³³S in the s1/2–d3/2–f7/2 shell model with a contact force, spin 9/2

³³S is modelled as two protons and three neutrons outside an inert ²⁸Si core, in the finite basis of the orbits 1s1/2, 0d3/2 and 0f7/2 at ε = 0, 1.3 and 3.6 MeV. They interact only through the contact force −C b³ δ(r₁ − r₂), for oscillator orbitals of length b, with C = 80 MeV for pairs of isospin 0 and 60 MeV for isospin 1. Bound E, the lowest of the 484 levels with spin I = 9/2 and either parity.

After allowing for any numerical error, bounds are rounded outwards (lower ones down, upper ones up). Gaps come from the printed numbers.

Some diagonal elements of the interaction V, in MeV:
d3/2–d3/2, J = 0…3: −2.00, −1.60, −0.40, −1.60
d3/2–f7/2, J = 2…5: −3.59, −1.20, −0.80, −1.52 (T = 0) and 0, −0.30, 0, −0.95 (T = 1)
f7/2–f7/2, J = 0…7: −2.92, −2.04, −0.69, −0.96, −0.34, −0.91, −0.17, −1.59
Between J = 0 pairs in s1/2, d3/2, f7/2, V ≈ [−2.44, −0.84, −1.07; −0.84, −2.00, −2.22; −1.07, −2.22, −2.92].

Average over all determinants of protons (s1/2)², neutrons (s1/2)² (d3/2)¹. Pair counts times means of the unrounded V, isospin 0 then 1, are 3·(−3.254) + 3·(−2.441) for s1/2–s1/2 and 1·(−1.191) + 3·(−0.298) for s1/2–d3/2. With Σε = 1.3, this centroid, taken without regard to spin, is −17.87.

H is the sum over 10 pairs of V + (ε₁ + ε₂)/4, whose lowest eigenvalues, with their (J, T), are at least −4.394 (0⁺, 1), −3.956 (1⁺, 0), −2.367 (2⁻, 0) and −2.312 (1⁺, 0). So E ≥ 10·(−4.394) ≥ −43.94. By Sasaki's bound one pair state holds at most (5 − 1)/2 = 2 pairs, so filling the multiplets gives E ≥ 6·(−4.394) + 4·(−3.956) ≥ −42.19.

Minimizing ⟨H⟩ over two-body density matrices that obey necessary conditions gives a lower bound. Coupled to good angular momentum, the matrix has 47 entries, with ⟨I²⟩ = 99/4 (which fixes the spin only on average) and ⟨T²⟩ ≥ 3/4. D, Q and G require ⟨O†O⟩ ≥ 0 for O = aa, a†a† and a†a, and T1 and T2 require ⟨O†O + OO†⟩ ≥ 0 for a†a†a† and a†a†a, in blocks labelled by the rank, parity and isospin of O. Where a row's optimum clearly violates a block not yet imposed, one is named.
conditions | blocks, largest size | E ≥ | gap | violated eigenvalue | time
D | 18, 4 | −32.61 | 419% | G(1⁺, 0): −0.77 | 20 ms
DQ | 36, 4 | −32.61 | 419% | G(1⁺, 0): −0.77 | 30 ms
DG | 42, 5 | −19.34 | 171% | T2(1/2⁺, 3/2): −0.073 | 90 ms
DQG | 60, 5 | −19.34 | 171% | T2(1/2⁺, 3/2): −0.073 | 0.1 s
+T1 | 93, 13 | −19.34 | 171% | T2(1/2⁺, 3/2): −0.073 | 0.2 s
+T2 | 132, 38 | −17.70 | 140% | – | 1 s
From above, diagonalization in the better parity sector (894 states, 60 ms) gives −10.17. So −17.70 ≤ E ≤ −10.17 MeV, with the lower bound from the +T2 row, whose own certificate isn't printed. Gaps to that upper bound are shares of 5.36 MeV, the depth of V's lowest eigenvalue.

In the trial state, the DQG certificate's squares make up its gap of 9.17 MeV (G 84%, D 16%). Of its 24 G blocks, these matter most. Listed, from unrounded values, are the lowest eigenvalue at the DQ optimum, the MeV lost if the block is dropped, its squares' value in the trial state, and the main transitions in its leading square.
block | eigenvalue | loss | value | transitions
(1⁺, 0) | −0.77 | 1.5 | 1.10 | 72% d3/2→d3/2, 19% f7/2→f7/2, 7% s1/2→s1/2
(3⁻, 0) | −0.21 | 0.69 | 2.44 | 83% f7/2→s1/2, 8% f7/2→d3/2, 5% s1/2→f7/2
(1⁺, 1) | −0.27 | 0.69 | 2.97 | 62% s1/2→s1/2, 32% f7/2→f7/2, 6% d3/2→d3/2
(2⁺, 0) | −0.59 | 0.57 | 0.47 | 86% d3/2→s1/2, 13% s1/2→d3/2
(2⁻, 0) | −0.09 | 0.047 | 0.26 | 91% f7/2→d3/2, 9% d3/2→f7/2
(3⁺, 0) | −0.28 | 0.019 | 0.33 | 100% f7/2→f7/2
(0⁺, 1) | −0.12 | 0.0081 | 0.11 | 99% f7/2→f7/2

The orbits' occupations (uncertified), and the number of pairs in the fullest J = 0 isotriplet:
optimum | s1/2 | d3/2 | f7/2 | pairs
DQ | 2.62 | 0.95 | 1.43 | 6.00
DQG | 2.94 | 1.27 | 0.79 | 2.50
+T1 | 2.94 | 1.27 | 0.79 | 2.50
+T2 | 3.06 | 1.08 | 0.85 | 2.41
diagonalization | 2.68 | 1.20 | 1.12 | 1.32

The lowest level of each of these spins, with the same H, has these two lower bounds and upper bound:
I | DQG | +T2 | E ≤
1/2 | −21.31 | −20.43 | −14.24
3/2 | −21.12 | −20.16 | −18.71
5/2 | −20.73 | −19.62 | −12.15
7/2 | −20.15 | −18.79 | −16.22
9/2 | −19.34 | −17.70 | −10.17
11/2 | −18.21 | −16.35 | −10.02
13/2 | −16.79 | −14.72 | −6.90
These figures can't order I = 1/2, 5/2 or 7/2 against I = 3/2. Above the I = 3/2 level, I = 9/2 lies at 1.01 to 9.99, I = 11/2 lies at 2.36 to 10.14 and I = 13/2 lies at 3.99 to 13.26 MeV. A mixture of the I = 7/2 and 13/2 trial states has the same ⟨I²⟩ as I = 9/2 and an energy of at most −13.67, so no further positivity condition could lift that spin's bound above that energy.